Effective mass along ∇y from the ground state's density, in a rectangular lattice with plane group p2mm

In the infinite continuum, H = −∇² + (∇²√ρ)/√ρ has ground state √ρ, where

ρ = 1 + 0.2 C₁ + 0.1 C₂ − 0.3 C₃
C₁ = cos x
C₂ = cos y
C₃ = cos x cos y

The coordinates are the phases of the reciprocal basis vectors, in which ∇² = ∂x² + 1.5∂y². For small k along ∇y the lowest band is φ|k|². Bound φ = m/m*, which is also a mean-field condensate's superfluid fraction at this density.

Bounds are rounded outwards (lower ones down, upper ones up). Percentages come from the printed numbers.

For periodic u, the state √ρ exp(iκ(y + u)) has energy κ²J, where J = ⟨ρ|∇(y + u)|²⟩ is a mean over the cell. The best u is exact to order κ², so φ = min J/1.5. Subdivision and a term-by-term estimate prove 0.4 ≤ ρ ≤ 1.41, so φ ≥ 0.4. By Cauchy–Schwarz, any conserved current also gives a lower bound. A uniform one gives φ ≥ 1/⟨1/ρ⟩ ≥ 0.93, and straight streamlines (Leggett) the mean of each line's harmonic mean, φ ≥ 0.96. At fixed y, ρ averages to 1 + 0.1 cos y, so the best u(y) gives the harmonic mean of that, φ ≤ 0.995.

Any u has a residual r = ∇·ρ∇(y + u), and correcting it would lower J by exactly ⟨r (−∇·ρ∇)⁻¹ r⟩. Replacing ρ there by its extremes puts the minimum between J − R/0.4 and J − R/1.41, where R = ⟨r (−∇²)⁻¹ r⟩. These six waves are needed, with −∇²f = tf:

wave | t | mean square
f₁ = sin y | 1.5 | 1/2
f₂ = cos x sin y | 2.5 | 1/4
f₃ = cos 2x sin y | 5.5 | 1/4
f₄ = sin 2y | 6 | 1/2
f₅ = cos x sin 2y | 7 | 1/4
f₆ = cos 2x sin 2y | 10 | 1/4

∇y·∇C₁ = 0, ∇y·∇C₂ = −1.5 f₁ and ∇y·∇C₃ = −1.5 f₂. So u = 0 has r = −0.15 f₁ + 0.45 f₂ and R = 0.15²×(1/2)/1.5 + 0.45²×(1/4)/2.5 ≈ 0.02775, giving 0.953 ≤ φ ≤ 0.987, which gains nothing from below. Next vary u in f₁ and f₂.

−∇·(C₁∇f₁) = (3/2) f₂
−∇·(C₂∇f₁) = (3/2) f₄
−∇·(C₃∇f₁) = (3/2) f₅
−∇·(C₁∇f₂) = (3/4) f₁ + (7/4) f₃
−∇·(C₂∇f₂) = 2 f₅
−∇·(C₃∇f₂) = (3/4) f₄ + (5/4) f₆

With coefficients c₁ and c₂, J = 1.5 + 0.15 c₁ − 0.225 c₂ + 0.75 c₁² + 0.15 c₁c₂ + 0.625 c₂². Near its minimum, u = −0.12 f₁ + 0.19 f₂ has J ≈ 1.46919 and
r = 0.0015 f₁ + 0.011 f₂ − 0.0665 f₃ + 0.06075 f₄ − 0.092 f₅ + 0.07125 f₆.
Then R ≈ 0.000951 (its largest parts being 32% from f₄, 32% from f₅ and 21% from f₃), so 0.9778 ≤ φ ≤ 0.9791. The best u has the symmetry of ∇y·∇ρ, and all such waves up to a cutoff give:

symmetrized waves in u | J/1.5 ≤ | φ ≥ | φ ≤ | width/(1 − φ) | time
2 with t ≤ 2.5 | 0.9795 | 0.9778 | 0.9790 | 5.6% | 4 ms
5 with t ≤ 7 | 0.97879 | 0.97838 | 0.97868 | 1.4% | 0.8 ms
12 with t ≤ 17.5 | 0.9785982 | 0.9785891 | 0.9785956 | 0.030% | 0.8 ms
27 with t ≤ 41.5 | 0.97859341 | 0.97859333 | 0.97859339 | 0.00028% | 2 ms

So 1.02187487 ≤ m*/m ≤ 1.02187494. Second order in ρ − 1 gives 1 − 0.02775/1.5, which is provably too high, by about 14% of 1 − φ. Along ∇x, φ lies in [0.9684, 0.9685], so that direction is heavier.

Changing the modulation gives:

ρ | second order | certified φ
1 + 0.1 C₁ + 0.05 C₂ − 0.15 C₃ | 0.9954 | [0.9950, 0.9951]
1 − 0.1 C₁ − 0.05 C₂ + 0.15 C₃ | 0.9954 | [0.9955, 0.9956]
1 + 0.1 C₂ − 0.3 C₃ | 0.9815 | [0.9810, 0.9811]
1 + 0.2 C₁ − 0.3 C₃ | 0.9865 | [0.9860, 0.9861]
1 + 0.2 C₁ + 0.1 C₂ | 0.9950 | [0.9949, 0.9950]